Error bounds on the dipole moment μ_z of F₂AlH

F₂AlH is planar (yz), with Al–H in that order along the twofold axis z. It has Al–F = 1.66 Å, Al–H = 1.56 Å and ∠FAlH = 121°. Ĥ is the Coulomb Hamiltonian of 16 electrons (16 more are frozen) in 11 orbitals: 3b₂² 6a₁² 4b₂² 7a₁² 2b₁² 1a₂² 5b₂² 8a₁² of Hartree–Fock (RHF) in cc-pVDZ, and the lowest 3 of the 4 virtual combinations closest to the STO-3G space. Its rounded integrals define a finite-basis problem, not the continuum one. Energies are in mEh, with totals counted from E(RHF) = −441.521 Eh. The Fock levels are 3b₂ −1550 (93% on F), 6a₁ −703 (80% on F), 4b₂ −660 (91% on F), 7a₁ −646 (91% on F), 2b₁ −638 (93% on F), 1a₂ −624 (100% on F), 5b₂ −618 (100% on F), 8a₁ −506 (59% on H), 3b₁ 201 (92% on Al), 9a₁ 274 (66% on Al) and 6b₂ 484 (83% on Al). Percentages are uncertified weights of orbitals on sets of like atoms and, below, of vectors in excitations i → a of the RHF determinant (only the largest are listed).

ψ is the lowest of 2351 ¹A₁ states (in C₂v), and A is the dipole moment μ_z, Σqz over all charges q, about the centre of nuclear charge (in D). Operators are projected on these states. Enclose ⟨A⟩ in ψ from the means E, a and standard deviations σ, Δ of Ĥ, A in trial states φ: the normalized Møller–Plesset wavefunctions through a given order. A sharp floor under the second level may be used. Bounds are rounded outwards. Widths are taken from the printed bounds; other table entries, intermediate steps and diagnostics use unrounded values.

As an exception, ratios quoted in the text come from the printed numbers. Bounds on sin θ and the margin after ± are rounded up, and the worst-case cos θ down.

The one-electron matrix of A has the rounded eigenvalues −8.86, −2.71, −2, −1.86, 0.65, 1.91, 1.94, 2, 2.03, 2.26, 3.56, and the frozen electrons add −8.94. Filling the unrounded ones from either end with 8 pairs gives A₋ = −26.9 ≤ A ≤ A₊ = 16.1. Shell by shell, RHF gives −8.936 (frozen electrons) + 2×1.853 (3b₂) + 2×1.523 (6a₁) + 2×1.996 (4b₂) + 2×1.572 (7a₁) + 2×1.895 (2b₁) + 2×1.907 (1a₂) + 2×1.894 (5b₂) − 2×7.290 (8a₁) ≈ 1.76. The determinant's Δ² = 2×2.34² (8a₁ → 9a₁) + 2×1.22² (4b₂ → 6b₂) + 2×0.731² (2b₁ → 3b₁) + 2×0.510² (5b₂ → 6b₂) + 2×0.368² (6a₁ → 9a₁) + … ≈ 3.99², and its σ² = 193² is 12% 6a₁ 4b₂ → 9a₁ 6b₂, 9.2% 8a₁² → 9a₁² and 6.7% 6a₁ 2b₁ → 3b₁ 9a₁. The second ¹A₁ level (47% 8a₁ → 9a₁), rounded down, is β = 478. A verified Cholesky factorization of Ĥ − β plus a rank-one term proves that only ψ lies below it (this step needs the whole matrix, and is not timed below).

Write ψ = φ cos θ + χ sin θ, with χ ⊥ φ. Any admixture of levels above β adds to the spread of φ's energy, so (Temple, Eckart) tan θ ≤ σ/(β − E), which for order 1 is 65.03/(478 + 20.0): at worst, sin θ = 0.1295 and cos θ = 0.9915. If B ⪰ 0 has mean b in φ, Cauchy–Schwarz gives ⟨B⟩ ≥ ⟨ψ|B|φ⟩²/b ≥ (b cos θ − Δ sin θ)²/b for a positive bracket (Weinhold). Here a = 1.73 and Δ = 3.884. For B = A + 26.9 the bracket is 28.63×0.9915 − 3.884×0.1295 = 27.88, so ⟨A⟩ ≥ −26.9 + 27.88²/28.63 ≈ 0.2. For B = 16.1 − A the bracket is 14.37×0.9915 − 3.884×0.1295 = 13.74, so ⟨A⟩ ≤ 16.1 − 13.74²/14.37 ≈ 3.0. Without Δ, the bound a ± (A₊ − A₋) sin θ = 1.73 ± 5.57 is 4.0 times as wide.

The same steps for each trial state, with the milliseconds taken to find it, give:
φ | dimension | ms | E | σ | a | Δ | sin θ ≤ | lower | upper
RHF | 1 | <0.1 | 0.0 | 193 | 1.76 | 3.99 | 0.374 | −5.0 | 6.4
order 1 | 94 | 5 | −20.0 | 65.0 | 1.73 | 3.88 | 0.130 | 0.2 | 3.0
order 2 | 1269 | 8 | −22.0 | 33.8 | 1.66 | 3.93 | 0.0676 | 1.0 | 2.3
order 3 | 2351 | 12 | −22.4 | 23.5 | 1.65 | 3.95 | 0.0470 | 1.22 | 2.06
order 4 | 2351 | 16 | −22.5 | 20.5 | 1.64 | 3.96 | 0.0409 | 1.27 | 1.99
order 6 | 2351 | 23 | −22.5 | 21.9 | 1.64 | 3.96 | 0.0438 | 1.23 | 2.02
order 8 | 2351 | 30 | −22.5 | 29.3 | 1.64 | 3.96 | 0.0585 | 1.0 | 2.2

Every interval contains the RHF value, 1.764, so the direction of the correlation shift is not decided. ⟨A⟩ is positive, as order 1 is the first to prove. The width at order 4 is 5.8 times 0.124, the distance from RHF's 1.764 to the uncertified true 1.640.

Diagonalization (uncertified) gives E₀ = −22.55 and ⟨A⟩ = 1.640, and locates the slack. For some of the trial states, the table compares the bound on sin θ that an exact E₀ would allow with the true value, and then shows what the error χ is made of and how much it changes ⟨A⟩:
φ | E − E₀ | Eckart's √((E − E₀)/(β − E₀)) | true sin θ | χ | unsigned cosine of χ and (A − a)φ | linear term, sin 2θ ⟨χ, Aφ⟩ | ⟨A⟩ − a
order 1 | 2.6 | 0.072 | 0.052 | 60% singles | 0.22 | −0.086 | −0.092
order 2 | 0.51 | 0.032 | 0.021 | 53% doubles | 0.14 | −0.023 | −0.024
order 3 | 0.15 | 0.018 | 0.010 | 49% singles | 0.15 | −0.012 | −0.012
order 4 | 0.075 | 0.013 | 0.0051 | 47% doubles | 0.028 | −0.0011 | −0.0013
order 6 | 0.059 | 0.011 | 0.0029 | 35% quadruples | 0.045 | 0.0011 | 0.00092

At order 2, the bound on sin θ is 3.2 times the truth: it allows for an error only 501 above E₀, while the root-mean-square excitation is 1620. For order 2, (A − a)φ is 95% singles and χ mainly doubles, and taking the two as parallel overstates the linear term 7.1-fold.

With order 4's sin θ ≤ 0.0409, other observables are bounded too:
observable | range | RHF | a | Δ | lower | upper
electron repulsion, Σ1/r_ij over pairs of the 16 active electrons (in Eh) | [39.3, 52.2] | 47.68 | 47.53 | 1.76 | 47.37 | 47.68
quadrupole moment Θ_xx, ½Σq(3x² − r²) over all charges q, about the centre of nuclear charge (in ea₀²) | [−23.7, 11.9] | 6.66 | 6.30 | 4.47 | 5.88 | 6.67

Varying Al–F, with new orbitals, order 4 gives:
Al–F | β − E | σ | sin θ ≤ | range | a | Δ | lower | upper
1.40 Å | 585 | 8.29 | 0.0142 | [−28.4, 15] | 0.74 | 3.97 | 0.62 | 0.86
1.66 Å | 500 | 20.5 | 0.0409 | [−26.9, 16.1] | 1.64 | 3.96 | 1.27 | 1.99
1.90 Å | 386 | 38.7 | 0.0998 | [−26.1, 18.9] | 2.6 | 4.00 | 1.4 | 3.6